How many s, p, d and f electrons does Bk⁵⁷⁺ have?

Bk⁵⁷⁺ (zirconium-like berkelium) has 40 electrons and a fixed nucleus, with H = Σᵢ(−½∇ᵢ² − 97/rᵢ) + W (continuum, nonrelativistic, atomic units), where W sums 1/rᵢⱼ over 780 pairs. Let n count the electrons with orbital angular momentum l. Bound ⟨n⟩ in an exact ground state, of energy E.

Bounds are rounded outwards (lower ones down, upper ones up). The gap and percentages come from the printed numbers.

The Hartree–Fock determinant [Kr] 4d⁴ ⁵D gives E ≤ −26588. So for any number t, a lower bound L on H + tn gives, in the ground state, t⟨n⟩ ≥ L − E ≥ L + 26588. Smearing the 40 electrons to Gaussians of width s lowers their repulsion, and their difference from a screening charge (charges q shaped like exp(−r²/a²)) has a positive Coulomb energy. Dropping that square gives Onsager's inequality W ≥ Σᵢu(rᵢ) − D, with u(r) = maxₛ[Σq erf(r/√(a² + s²))/r − 1/(√(2π)s)] and D = ΣΣqq′/√(π(a² + a′²)). That leaves independent electrons, whose lowest levels we add up. At t = 0, (q, a) = (1.7, 0.015), (5.2, 0.041), (16, 0.1), (17, 0.25) gives D ≤ 4886.89 (the unrounded sum of self-energies near 76.9, 263, 1021, 461 and cross terms near 228, 304, 130, 869, 394, 1140). At a few radii, with one term for each Gaussian and the smeared electron's self-energy last, adding the terms as rounded:

r | best s | u(r) | screened charge 97 − ru
0.01 | 0.011 | 94 + 136 + 179 + 77 − 36 = 450 | 92.5
0.02 | 0.013 | 72 + 127 + 177 + 76 − 31 = 421 | 88.6
0.05 | 0.022 | 33.7 + 90.6 + 163.3 + 75.4 − 18.1 = 344.9 | 79.8
0.1 | 0.036 | 17.0 + 51.5 + 130.7 + 72.2 − 11.1 = 260.3 | 71.0
0.2 | 0.068 | 8.5 + 26.0 + 78.5 + 61.6 − 5.9 = 168.7 | 63.3
0.5 | 0.19 | 3.40 + 10.40 + 31.97 + 33.17 − 2.10 = 76.84 | 58.6

Lower bounds on the filled levels of −½∇² − 97/r + u are 1s² −4271.33, 2s² −851.86, 2p⁶ −831.56, 3s² −302.90, 3p⁶ −292.96, 3d¹⁰ −274.21, 4s² −146.94, 4p⁶ −142.28, 4d⁴ −133.83, so E ≥ −22024.28 − 4886.89 ≥ −26912. That gap, 324 or 1.2% of the upper bound's size, gets divided by t, so t can't be small, while a large t distorts the atom.

The term tn shifts every level of one l by t, so t > 0 bounds the count from below and t < 0 from above. Each time the screening is refitted and the levels are refilled. An l that the determinant leaves empty is only lowered. The table has the best t of a round series, and, if that gives information, a smaller and a larger one.

l | t | L | count
s | 100 | −26285 | ≥ 3.0
s | 200 | −25746 | ≥ 4.2
s | 500 | −24546 | ≥ 4.0
s | −50 | −27317 | ≤ 14.6
s | −100 | −27859 | ≤ 12.8
s | −200 | −29544 | ≤ 14.8
p | 70 | −26021 | ≥ 8.1
p | 150 | −25061 | ≥ 10.1
p | 300 | −24031 | ≥ 8.5
p | −30 | −27452 | ≤ 28.8
p | −70 | −28261 | ≤ 23.9
p | −150 | −30181 | ≤ 24.0
d | 70 | −26169 | ≥ 5.9
d | 150 | −25369 | ≥ 8.1
d | 300 | −25290 | ≥ 4.3
d | −100 | −28927 | ≤ 23.4
d | −200 | −31127 | ≤ 22.7
d | −500 | −39928 | ≤ 26.7
f | −70 | −27543 | ≤ 13.7
f | −150 | −28503 | ≤ 12.8
f | −300 | −31677 | ≤ 17.0

With the s levels lowered by 100, (q, a) = (1.8, 0.015), (6.7, 0.045), (19.2, 0.12), (11.8, 0.34) gives D ≤ 4654.60 and, per electron, the lower bounds 1s² −4378.07, 2s² −959.27, 2p⁶ −839.01, 3s² −408.90, 3p⁶ −299.09, 3d¹⁰ −280.76, 4s² −251.02, 5s² −188.77, 6s² −158.57, 4p⁶ −146.45, so H + tn ≥ −23204.10 − 4654.60 ≥ −27859. Compared with t = 0, the filling has 2 more in 5s and 2 more in 6s, with 4 fewer in 4d. Hence the s count is ≤ (−27859 + 26588)/(−100) ≤ 12.8.

With the d levels raised by 150, (q, a) = (1.5, 0.014), (5.8, 0.04), (17.5, 0.11), (15.1, 0.25) gives D ≤ 4935.53 and, per electron, the lower bounds 1s² −4269.81, 2s² −850.88, 2p⁶ −830.62, 3s² −301.23, 3p⁶ −291.28, 4s² −146.25, 4p⁶ −141.57, 3d¹⁰ −122.67, 4f⁴ −122.37, so H + tn ≥ −20433.34 − 4935.53 ≥ −25369. Compared with t = 0, the filling has 4 more in 4f, with 4 fewer in 4d. Hence the d count is ≥ (−25369 + 26588)/150 ≥ 8.1.

With the f levels lowered by 150, (q, a) = (1.7, 0.015), (6, 0.043), (18.2, 0.12), (14, 0.23) gives D ≤ 4989.97 and, per electron, the lower bounds 1s² −4273.57, 2s² −850.65, 2p⁶ −831.08, 3s² −298.72, 3p⁶ −288.86, 3d¹⁰ −270.33, 4f¹² −270.32, so H + tn ≥ −23512.66 − 4989.97 ≥ −28503. Compared with t = 0, the filling has 12 more in 4f, with 2 fewer in 4s, 6 fewer in 4p and 4 fewer in 4d. Hence the f count is ≤ (−28503 + 26588)/(−150) ≤ 12.8.

Taking the best rows, and that each count lies between 0 and 40:

l | determinant | certified
s | 2 + 2 + 2 + 2 | 4.2 to 12.8
p | 6 + 6 + 6 | 10.1 to 23.9
d | 10 + 4 | 8.1 to 22.7
f | 0 | 0.0 to 12.8

The lower bounds account for 22.4 of the 40 electrons, or 56%. The table shows a positive mean count for s, p and d, and leaves that open for f.